A one-dimensional cluster A₂BC with contact forces

The real line holds two bosons A of mass 3, one particle B of mass 3 and one particle C of mass 2. H = Σpᵢ²/2mᵢ + Σgᵢⱼδ(xᵢ − xⱼ) over six pairs (ħ = 1), where g(AA) = 2, g(AB) = −4, g(AC) = −3 and g(BC) = −2. Is A₂BC stable, and where is the bottom E of its spectrum?

Decimal bounds, including those on the margin of stability, are rounded outwards (lower ones down, upper ones up). Percentages come from the printed bounds.

A pair of reduced mass μ has the cusp exp(−κ|x|), with κ = −μg: κ(AA) = −2 × 3/2 = −3, κ(AB) = 4 × 3/2 = 6, κ(AC) = 3 × 6/5 = 18/5 and κ(BC) = 2 × 6/5 = 12/5. So AB is bound at −½ × 6 × 4 = −12, AC is bound at −½ × 18/5 × 3 = −27/5 and BC is bound at −½ × 12/5 × 2 = −12/5.

Hall–Post: the internal kinetic energy is the sum of the pairs' relative ones with weights (mᵢ + mⱼ)/11, and each weight divides that pair's energy. Dropping the AA repulsion leaves E ≥ −2 × 12/(6/11) − 2 × (27/5)/(5/11) − (12/5)/(5/11) = −1826/25 = −73.0400.

Barta: E is at least the least Hψ/ψ of any positive ψ. The product ψ of the six cusps cancels every δ, and decays in each gap at the rate a = Σκ of the pairs spanning it. With vᵢ = −∂ᵢ ln ψ/mᵢ, the six orderings up to reflection have
ordering | a | v | Hψ/ψ = −Σ½mv² | probability, rounded to sum to 1
AABC | 33/5, 96/5, 48/5 | −11/5, −21/5, 16/5, 24/5 | −363/50 − 1323/50 − 384/25 − 576/25 = −1803/25 | 0.1075
AACB | 33/5, 96/5, 72/5 | −11/5, −21/5, 12/5, 24/5 | −363/50 − 1323/50 − 144/25 − 864/25 = −1851/25 | 0.0717
ABAC | 33/5, 9, 48/5 | −11/5, −4/5, −1/5, 24/5 | −363/50 − 24/25 − 3/50 − 576/25 = −783/25 | 0.2293
ABCA | 33/5, 9, 33/5 | −11/5, −4/5, 6/5, 11/5 | −363/50 − 24/25 − 36/25 − 363/50 = −423/25 | 0.3335
ACAB | 33/5, 9, 72/5 | −11/5, −6/5, −9/5, 24/5 | −363/50 − 36/25 − 243/50 − 864/25 = −1203/25 | 0.1529
BAAC | 72/5, 9, 48/5 | −24/5, 9/5, −1/5, 24/5 | −864/25 − 243/50 − 3/50 − 576/25 = −1563/25 | 0.1051
The least value, in AACB, proves E ≥ −1851/25 = −74.0400. The probabilities go as 1/Πa, and averaging with their unrounded values gives E ≤ −305553/7675 ≤ −39.8114.

The v need not be a gradient. Squaring ∂ᵢ + mᵢvᵢ proves E ≥ −max Σ½mv² whenever the separation speeds of two neighbours, before and after their exchange, add up to at least −2g: −4 for AA, 8 for AB, 6 for AC and 4 for BC. The optimum rounds to this, with v reversed and negated in mirror images.
ordering | v | Σ½mv²
AABC | −1.47, −3.47, 2.26, 4 | 44.9641
AACB | −1.43, −3.43, 1.55, 3.81 | 44.89135
ABAC | −3.41, −1.05, 1.22, 4.86 | 44.9481
ABCA | −3.86, −0.69, 1.31, 3.67 | 44.983
ACAB | −3, −1.45, −0.43, 4.4 | 44.91985
BAAC | −4, 1.64, −0.36, 4.09 | 44.9569
In ABAC, for instance, AB has 2.36 + 5.64 = 8 with BAAC, BA has 2.27 + 5.73 = 8 with AABC and AC has 3.64 + 2.36 = 6 with ABCA. Hence E ≥ −44.983.

For an upper bound, let the rate in a gap depend freely on the two groups that it separates: a = 8.6 for A–ABC, 13.3 for B–A₂C, 9.2 for C–A₂B, 17.6 for A₂–BC and 11 for AB–AC.
ordering | probability | v | Σ½mv² | contacts Σga
AABC | 0.1400 | −43/15, −3, 2.8, 4.6 | 58.75 | 17.2 − 70.4 − 18.4 = −71.6
AACB | 0.0968 | −43/15, −3, 2.15, 133/30 | 59.93 | 17.2 − 52.8 − 26.6 = −62.2
ABAC | 0.2239 | −43/15, −0.8, 0.6, 4.6 | 34.99 | −34.4 − 44 − 27.6 = −106
ABCA | 0.2396 | −43/15, −0.8, 1.2, 43/15 | 27.05 | −34.4 − 22 − 25.8 = −82.2
ACAB | 0.1549 | −43/15, −1.2, −23/30, 133/30 | 44.13 | −25.8 − 33 − 53.2 = −112
BAAC | 0.1448 | −133/30, 23/30, 0.6, 4.6 | 52.06 | −53.2 + 22 − 27.6 = −58.8
The unrounded entries give E ≤ −42.6218, and sums of 3, 8 and 24 such functions, with identical particles told apart and then symmetrized, give −42.8059, −43.3478 and −43.4066 (1.3 s).

Against E ≤ −43.4066, relative gaps are 68% for Hall–Post, 71% for Barta and 3.5% for the unrounded v, whose bound is −44.9471 (20 ms). Dropping the AA repulsion lowers that to −51.941. Uncertified, the optimum's multipliers (and the trial state) give probability 0.198 (0.222) to ABAC, 0.175 (0.211) to ABCA and 0.153 (0.161) to ACAB, the trial state's three likeliest orderings, while ⟨δ⟩ is 2.52 (3.31) for AA, 6.70 (6.55) for AB, 5.13 (5.11) for AC and 5.26 (5.22) for BC.

The same bound on the fragments gives thresholds of at least −24.9129 for A + ABC, at least −21.6222 for C + A₂B, −87/5 for AB + AC, at least −10.3131 for B + A₂C and −12/5 for A₂ + BC. So A₂BC is stable, by at least 18.4937, or about 43% of |E|.